7 to 52 fermions held together by an exponential well

N identical fermions move in the three-dimensional continuum at zero total momentum, with H = Σpᵢ²/2m + Σv(rᵢⱼ) over all pairs and v(r) = −12 exp(−r). Units are ħ = m = 1. They have four spin states. Bound the bottom E of the spectrum when these hold 3 + 2 + 1 + 1, 3 + 3 + 3 + 1, 7 + 3 + 1 + 1 or 20 + 15 + 13 + 4 particles.

Bounds are rounded outwards (lower ones down, upper ones up), with each boson energy in the summary rounded up. Gaps come from the printed numbers.

Pairs. At zero total momentum H is the sum over pairs of ap² + v with a = 2/N (Hall–Post), so an even pair is above that operator's lowest even level, and an odd pair above its lowest odd one (0 if there is none). Even pairs outnumber odd ones by at most Σ(column − row) over the Young diagram whose columns are the spin populations.
Stars. H is also half the sum, over each choice of a central particle, of the others moving independently around it in ap² + v with a = 1/(N − 1) (Lévy-Leblond). They must fill its levels by Pauli's rule. Let Fₙ be the sum of the lowest n states; labels such as 1p count the levels within a partial wave. A spin state with n particles then contributes [(N − n)Fₙ + nFₙ₋₁]/2.
Upper bounds come from determinants of oscillator orbitals, the lowest being exp(−r²/2s), filled in the order x, y, z, xx, xy, xz, yy, …. With Q quanta, their internal kinetic energy is (Q + (3/2)(N − 1))/2s, and their potential energy is a sum of Talmi integrals Iₖ, the means of v in the densities r²ᵏ exp(−r²/2s). As v is concave in r², any tangent α + λr² lies above it, and that solvable problem bounds E from the same side (envelope theory).

N = 3 + 2 + 1 + 1. At a = 2/7 the even and odd levels are at least −5.347 and −3.141. The diagram gives 3, so at least 9 of the 21 pairs are odd, and E ≥ 12 × (−5.347) + 9 × (−3.141) ≥ −92.5. At a = 1/6 the lowest states are at or above −6.249 (1s) and −4.225 (1p ×3), so E ≥ 2 F₃ + 4 F₂ + 7 F₁ = 2 × (−14.699) + 4 × (−10.474) + 7 × (−6.249) ≥ −115.1. The determinant has Q = 3 and ⟨H⟩ = 6/s + (23/2)I₀ + (17/2)I₁ + I₂. At s = 0.147, I₀, I₁, … ≈ −6.720, −5.489, −4.667, so ⟨H⟩ ≈ 40.82 − 128.60 and E ≤ −87.7. The tangent at r = 0.735 has α ≈ −7.869 and λ ≈ 3.914, so E ≤ 21α + 12√(14λ) ≤ −76.4.

N = 3 + 3 + 3 + 1. At a = 1/5 the even and odd levels are at least −5.954 and −3.864. The diagram gives 3, so at least 21 of the 45 pairs are odd, and E ≥ 24 × (−5.954) + 21 × (−3.864) ≥ −224.1. At a = 1/9 the lowest states are at or above −6.869 (1s) and −4.998 (1p ×3), so E ≥ 10.5 F₃ + 4.5 F₂ + 4.5 F₁ = 10.5 × (−16.865) + 4.5 × (−11.867) + 4.5 × (−6.869) ≥ −261.4. The determinant has Q = 6 and ⟨H⟩ = 9.75/s + 21I₀ + 18I₁ + 6I₂. At s = 0.114, I₀, I₁, … ≈ −7.1780, −6.0059, −5.2051, so ⟨H⟩ ≈ 85.53 − 290.07 and E ≤ −204.5. The tangent at r = 0.675 has α ≈ −8.172 and λ ≈ 4.526, so E ≤ 45α + 19.5√(20λ) ≤ −182.2.

N = 7 + 3 + 1 + 1. At a = 1/6 the even and odd levels are at least −6.249 and −4.225. The diagram gives −16, so at least 41 of the 66 pairs are odd, and E ≥ 25 × (−6.249) + 41 × (−4.225) ≥ −329.5. At a = 1/11 the lowest states are at or above −7.155 (1s), −5.363 (1p ×3), −4.380 (2s) and −3.983 (1d ×5), so E ≥ 2.5 F₇ + 3.5 F₆ + 4.5 F₃ + 1.5 F₂ + 11 F₁ = 2.5 × (−35.590) + 3.5 × (−31.607) + 4.5 × (−17.881) + 1.5 × (−12.518) + 11 × (−7.155) ≥ −377.6. The determinant has Q = 11 and ⟨H⟩ = 13.75/s + (41/2)I₀ + (73/2)I₁ − (5/2)I₂ + (23/2)I₃. At s = 0.108, I₀, I₁, … ≈ −7.2726, −6.1137, −5.3187, −4.7193, so ⟨H⟩ ≈ 127.315 − 413.214 and E ≤ −285.8. The tangent at r = 0.706 has α ≈ −8.0143 and λ ≈ 4.1950, so E ≤ 66α + 27.5√(24λ) ≤ −253.0.

N = 20 + 15 + 13 + 4. At a = 1/26 the even and odd levels are at least −8.240 and −6.780. The diagram gives −326, so at least 826 of the 1326 pairs are odd, and E ≥ 500 × (−8.240) + 826 × (−6.780) ≥ −9721. At a = 1/51 the lowest states are at or above −8.936 (1s), −7.714 (1p ×3), −6.954 (2s), −6.715 (1d ×5), −6.114 (2p ×3) and −5.862 (1f ×7), so E ≥ 16 F₂₀ + 10 F₁₉ + 18.5 F₁₅ + 7.5 F₁₄ + 19.5 F₁₃ + 6.5 F₁₂ + 24 F₄ + 2 F₃ = 16 × (−131.983) + 10 × (−126.121) + 18.5 × (−102.673) + 7.5 × (−96.811) + 19.5 × (−90.949) + 6.5 × (−84.835) + 24 × (−32.078) + 2 × (−24.364) ≥ −9143. The determinant has Q = 102 and ⟨H⟩ = 89.25/s + ⟨V⟩. At s = 0.0395, ⟨H⟩ ≈ 2259.5 − 9913.5 and E ≤ −7654. The tangent at r = 0.507 has α ≈ −9.060 and λ ≈ 7.128, so E ≤ 1326α + 178.5√(104λ) ≤ −7153.

Summary. The first bound puts every pair in the even level. The gap is between the best lower bound and the upper one, relative to the size of the lower bound.
N | no Pauli rule | parity | stars | upper bound | gap
3 + 2 + 1 + 1 | −112.3 | −92.5 | −115.1 | −87.7 | 5.2% (parity)
3 + 3 + 3 + 1 | −268.0 | −224.1 | −261.4 | −204.5 | 8.7% (parity)
7 + 3 + 1 + 1 | −412.5 | −329.5 | −377.6 | −285.8 | 13% (parity)
20 + 15 + 13 + 4 | −10927 | −9721 | −9143 | −7654 | 16% (stars)
Subtracting the energy of a Gaussian state of as many bosons proves that antisymmetry costs at least −92.5 + 111.3 = 18.8 for N = 7, −224.1 + 266.2 = 42.1 for N = 10, −329.5 + 410.1 = 80.6 for N = 12 and −9143 + 10902 = 1759 for N = 52.